Counting the levels of a potential that changes its power

In the continuum in three dimensions, H = −∇² + V(r) (ħ = 1, mass ½), with V(r) = 4r³/(1 + r). For E = 26, 20 and 12, limit the number N(ℓ) of levels below E with angular momentum ℓ, and the total Σ(2ℓ + 1)N(ℓ).

Limits and their constants are rounded outwards to the digits shown (lower ones down, upper ones up), before being turned into whole counts. The tables' limits and the percentages come from the printed numbers.

In t = ln r, N(ℓ) counts the levels of −d²/dt² − q below −λ², where λ = ℓ + ½ and q = r²(E − V). At E = 26, q = 26r² − 4r⁵/(1 + r), which peaks at r ≈ 2.1 and vanishes at 2.95. As q ≤ 61.97 ≤ 8.5², only ℓ ≤ 7 can count (Hardy). Each nodal interval needs its own share of ∫q₊^p dt, where q₊ = max(q, 0) (Bargmann for p = 1, otherwise Glaser–Martin–Grosse–Thirring):
∫q₊ dt ≈ 60.529, times 1/2, gives N ≤ 30.27/λ
∫q₊² dt ≈ 2494.5, times 3/16, gives N ≤ 467.8/λ³
∫q₊⁴ dt ≈ 6560700, times 945/8192, gives N ≤ 756900/λ⁷
∫√q₊ dt ≈ 12.130, times 2/π, gives N ≤ 7.73, as V is monotonic (Calogero–Cohn)
Solvable wells in t, with y ∝ r^b, give both limits. Morse's c + A(2y − y²) has ⌈(√A − √(λ² − c))/|b| − ½⌉ levels. A negative count means none. Interval arithmetic proves:
(a) Aimed at ℓ = 5, y = (r/2)² allows q ≥ −6.22 + 65(2y − y²), so N ≥ ⌈3.531 − √(λ² + 6.22)/2⌉.
(b) Aimed at ℓ = 0, y = (r/1.9)² allows q ≥ −1.31 + 53(2y − y²), so N ≥ ⌈3.140 − √(λ² + 1.31)/2⌉.
(c) Aimed at ℓ = 0, y = (r/2.1)² allows q ≤ 0.02 + 62(2y − y²), so N ≤ ⌈3.438 − √(λ² − 0.02)/2⌉.
The table has the three integral limits that depend on λ, which are to be rounded down, and the lettered ones, which are to be rounded up. Then come the range that all the limits prove, Calogero and Cohn's included, and the true N from a validated node count.
ℓ | p=1 | p=2 | p=4 | (a) | (b) | (c) | proved | N
0 | 60.6 | 3750 | 96900000 | 2.25 | 2.51 | 3.20 | 3–4 | 4
1 | 20.2 | 139 | 44300 | 2.07 | 2.19 | 2.70 | 3 | 3
2 | 12.2 | 29.94 | 1250 | 1.76 | 1.76 | 2.20 | 2–3 | 3
3 | 8.65 | 10.92 | 118 | 1.38 | 1.29 | 1.69 | 2 | 2
4 | 6.73 | 5.14 | 20.3 | 0.95 | 0.81 | 1.19 | 1–2 | 2
5 | 5.51 | 2.82 | 4.98 | 0.51 | 0.33 | 0.69 | 1 | 1
6 | 4.66 | 1.71 | 1.55 | 0.04 | −0.16 | 0.19 | 1 | 1
7 | 4.04 | 1.11 | 0.57 | −0.43 | −0.66 | −0.31 | 0 | 0
The total, 84, is bracketed by 3 + 9 + 10 + 14 + 9 + 11 + 13 = 69 and 4 + 9 + 15 + 14 + 18 + 11 + 13 = 84. For ℓ ≤ 7, Bargmann alone allows 457, and all the integrals 192. Numerically, as λ rises from ½, N drops at λ ≈ 0.723, 2.749, 4.792 and 6.844. These have Σλ ≈ 15.108 and Σλ³ ≈ 451.77, which are 50% and 97% of their Lieb–Thirring limits, 30.27 and 467.8.

At E = 20, q = 20r² − 4r⁵/(1 + r), which peaks at r ≈ 1.9 and vanishes at 2.63. As q ≤ 38.08 ≤ 6.5², only ℓ ≤ 5 can count. The integrals are about 37.110, 939.36, 932430 and 9.4919, so N ≤ 18.56/λ, 176.2/λ³, 107600/λ⁷ and 6.05.
(a) Aimed at ℓ = 4, y = (r/1.8)² allows q ≥ −5.24 + 42(2y − y²), so N ≥ ⌈2.740 − √(λ² + 5.24)/2⌉.
(b) Aimed at ℓ = 0, y = (r/1.6)² allows q ≥ −0.11 + 27(2y − y²), so N ≥ ⌈2.098 − √(λ² + 0.11)/2⌉.
(c) Aimed at ℓ = 0, y = (r/1.9)² allows q ≤ 39(2y − y²), so N ≤ ⌈2.623 − λ/2⌉.
ℓ | p=1 | p=2 | p=4 | (a) | (b) | (c) | proved | N
0 | 37.2 | 1410 | 13800000 | 1.56 | 1.79 | 2.38 | 2–3 | 3
1 | 12.4 | 52.3 | 6300 | 1.37 | 1.32 | 1.88 | 2 | 2
2 | 7.43 | 11.3 | 177 | 1.04 | 0.83 | 1.38 | 2 | 2
3 | 5.31 | 4.11 | 16.8 | 0.64 | 0.34 | 0.88 | 1 | 1
4 | 4.13 | 1.94 | 2.88 | 0.21 | −0.16 | 0.38 | 1 | 1
5 | 3.38 | 1.06 | 0.71 | −0.24 | −0.66 | −0.12 | 0 | 0
The total, 35, is bracketed by 2 + 6 + 10 + 7 + 9 = 34 and 3 + 6 + 10 + 7 + 9 = 35.

At E = 12, q = 12r² − 4r⁵/(1 + r), which peaks at r ≈ 1.5 and vanishes at 2.10. As q ≤ 14.86 ≤ 4.5², only ℓ ≤ 3 can count. The integrals are about 14.4145, 142.244, 21479 and 5.9087, so N ≤ 7.208/λ, 26.68/λ³, 2478/λ⁷ and 3.77.
(a) Aimed at ℓ = 2, y = (r/1.4)² allows q ≥ −2.21 + 16(2y − y²), so N ≥ ⌈1.500 − √(λ² + 2.21)/2⌉.
(b) Aimed at ℓ = 0, y = (r/1.3)² allows q ≥ −0.47 + 12(2y − y²), so N ≥ ⌈1.232 − √(λ² + 0.47)/2⌉.
(c) Aimed at ℓ = 0, y = (r/1.5)² allows q ≤ 15(2y − y²), so N ≤ ⌈1.437 − λ/2⌉.
ℓ | p=1 | p=2 | p=4 | (a) | (b) | (c) | proved | N
0 | 14.5 | 214 | 318000 | 0.71 | 0.80 | 1.19 | 1–2 | 2
1 | 4.81 | 7.91 | 146 | 0.44 | 0.40 | 0.69 | 1 | 1
2 | 2.89 | 1.71 | 4.06 | 0.04 | −0.07 | 0.19 | 1 | 1
3 | 2.06 | 0.63 | 0.39 | −0.41 | −0.56 | −0.31 | 0 | 0
The total, 10, is bracketed by 1 + 3 + 5 = 9 and 2 + 3 + 5 = 10.